Closed-walk bounds for the Kitaev model on a modulated hyperoctagon lattice, K = (2, 3, 1)

Spins 1/2, with their three Pauli matrices Γ, sit on an infinite hyperoctagon lattice with a periodic pattern of couplings. Its 3D cell has eight sites (A1 to A3, B, C1 to C3, D), and D(0,1,0) is D shifted by (0,1,0) cells. Each cell's twelve bonds form three symmetry classes:
class 1, K₁ = 2: A1–B, A2–B, A3–B (making three-arm stars)
class 2, K₂ = 3: C1–D(0,1,0), C2–D, C3–D(1,0,1) (making three-arm stars)
class 3, K₃ = 1: A1–C1, A1–C2, A2–C2(1,0,0), A2–C3, A3–C1(0,0,1), A3–C3(0,1,0) (making chains)
A site uses a different Γ for each of its bonds in H = Σ K ΓᵢΓⱼ. Bound the ground-state energy per site, e, without assuming a flux sector.

Bounds are rounded outwards (lower ones down, upper ones up). Gaps come from the printed bounds.

Kitaev's mapping turns H into free Majorana fermions with conserved bond signs uᵢⱼ = −uⱼᵢ = ±1. For the best signs, e = −⟨|ε|⟩/2, averaged over the eigenvalues ε of Mᵢⱼ = iKuᵢⱼ. Row sums show |ε| ≤ 9. The moments μₙ = ⟨εⁿ⟩ count closed walks, and odd loops cancel against their reverses. Let w₁, w₂, w₃, w₄, w₅, w₆ be the mean product of iu around these loops, from −1 (π flux) to 1:
w₁: A1–B–A2–C2(1,0,0)–D(1,0,0)–C3(0,0,−1)–A3(0,−1,−1)–C1(0,−1,0)–D–C2, three decagons a cell
w₂: A1–B–A2–C2(1,0,0)–D(1,0,0)–C3(0,0,−1)–A2(0,0,−1)–B(0,0,−1)–A3(0,0,−1)–C1, three decagons a cell
w₃: A1–B–A2–C3–A3(0,−1,0)–C1(0,−1,1)–D(0,0,1)–C3(−1,0,0)–A2(−1,0,0)–C2, six decagons a cell
w₄: A1–B–A2–C3–D(1,0,1)–C2(1,0,1)–A2(0,0,1)–B(0,0,1)–A1(0,0,1)–C2(0,0,1)–D(0,0,1)–C3(−1,0,0)–A2(−1,0,0)–C2, six 14-site loops a cell
w₅: A1–C1–A3(0,0,−1)–C3(0,1,−1)–D(1,1,0)–C1(1,0,0)–A1(1,0,0)–C2(1,0,0)–D(1,0,0)–C3(0,0,−1)–A3(0,−1,−1)–C1(0,−1,0)–D–C2, three 14-site loops a cell
w₆: A1–B–A3–C3(0,1,0)–A2(0,1,0)–B(0,1,0)–A1(0,1,0)–C2(0,1,0)–A2(−1,1,0)–C3(−1,1,0)–A3(−1,0,0)–B(−1,0,0)–A2(−1,0,0)–C2, three 14-site loops a cell
With ΣK² = 6 at A1, 12 at B, 11 at C1 and 27 at D,
  μ₂ = 45/4
  μ₄ = 1047/4
  μ₆ = 28059/4
  μ₈ = 794775/4
  μ₁₀ = 23103315/4 + 2430w₁ + 1080w₂ + 540w₃
  μ₁₂ = 680053509/4 + 233280w₁ + 90720w₂ + 48600w₃
  μ₁₄ = 20144783529/4 + 14400666w₁ + 5054616w₂ + 2953692w₃ + 27216w₄ + (15309/2)w₅ + 672w₆

Cauchy–Schwarz gives e ≥ −√μ₂/2 ≥ −1.6771. An even polynomial that touches t = |ε| from above at 2 and 5 uses more:
  5900 + 2211t² − 68t⁴ + t⁶ − 6860t = (t − 2)²(t − 5)²(59 + 14t + t²) ≥ 0.
Averaging gives 6860⟨|ε|⟩ ≤ 39979/2 for any flux. So e ≥ −39979/27440 > −1.4570.

For a trial sector, take u = 1 along each bond as listed, but −1 on A3–B and C2–D, repeated in every cell. Then w₁ = 1, w₂ = 1, w₃ = 1, w₄ = 1, w₅ = 1 and w₆ = 1, and this sector has μ₄ = 1047/4 and μ₆ = 28059/4. Hölder's inequality gives e ≤ −√(μ₂³/μ₄)/2 ≤ −1.1661, and polynomials under |ε| of degree 8, 12, 16, 20 and 32 give −1.2803, −1.3341, −1.3635, −1.3688 and −1.3781. An uncertified band sum is −1.3841.

Any even polynomial above |ε| on [0, 9] bounds e from below once every loop is given its worst flux. A linear program picks one of each degree, and Sturm's theorem checks it. The last two columns describe the uncertified optimum, and like the gap they use the loop relations.
degree | loop types | e ≥ | with loop relations | relative gap to −1.3781 | touches at t | w₁, w₂, w₃, w₄
2 | 0 | −1.6771 | −1.6771 | 22% | 3.4 | –
4 | 0 | −1.6062 | −1.6062 | 17% | 3.1, 9.0 | –
6 | 0 | −1.4503 | −1.4503 | 5.2% | 1.7, 5.2 | –
8 | 0 | −1.4423 | −1.4423 | 4.7% | 1.6, 5.2, 9.0 | –
10 | 3 | −1.4012 | −1.4012 | 1.7% | 1.1, 3.6, 5.5 | 1, 1, 1
12 | 3 | −1.4001 | −1.4001 | 1.6% | 1.0, 3.6, 5.5, 9.0 | 1, 1, 1
14 | 6 | −1.3973 | −1.3973 | 1.4% | 1.0, 3.4, 4.7, 5.5 | 1, 1, 1, 1
16 | 23 | −1.3969 | −1.3969 | 1.4% | 1.0, 3.4, 4.5, 5.5 | 1, 1, 1, 1
18 | 60 | −1.3933 | −1.3917 | 0.99% | 0.8, 1.7, 3.6, 5.4, 5.6 | 1, 1, 1, 1
20 | 126 | −1.3932 | −1.3913 | 0.96% | 0.8, 1.7, 3.6, 5.4, 5.6 | 1, 1, 1, 1
The 3719 loop relations at degree 20 are among the linear inequalities that follow when two loops' signs fix that of a third.

The best lower bound is the table's entry for degree 20 with loop relations, from a separate polynomial that isn't printed. So −1.3913 ≤ e ≤ −1.3781. The 0.0132 between the bounds is too wide for this energy argument to fix the sign of w₁, w₂ or w₃. Only w₁, w₂ and w₃ were tested in this way.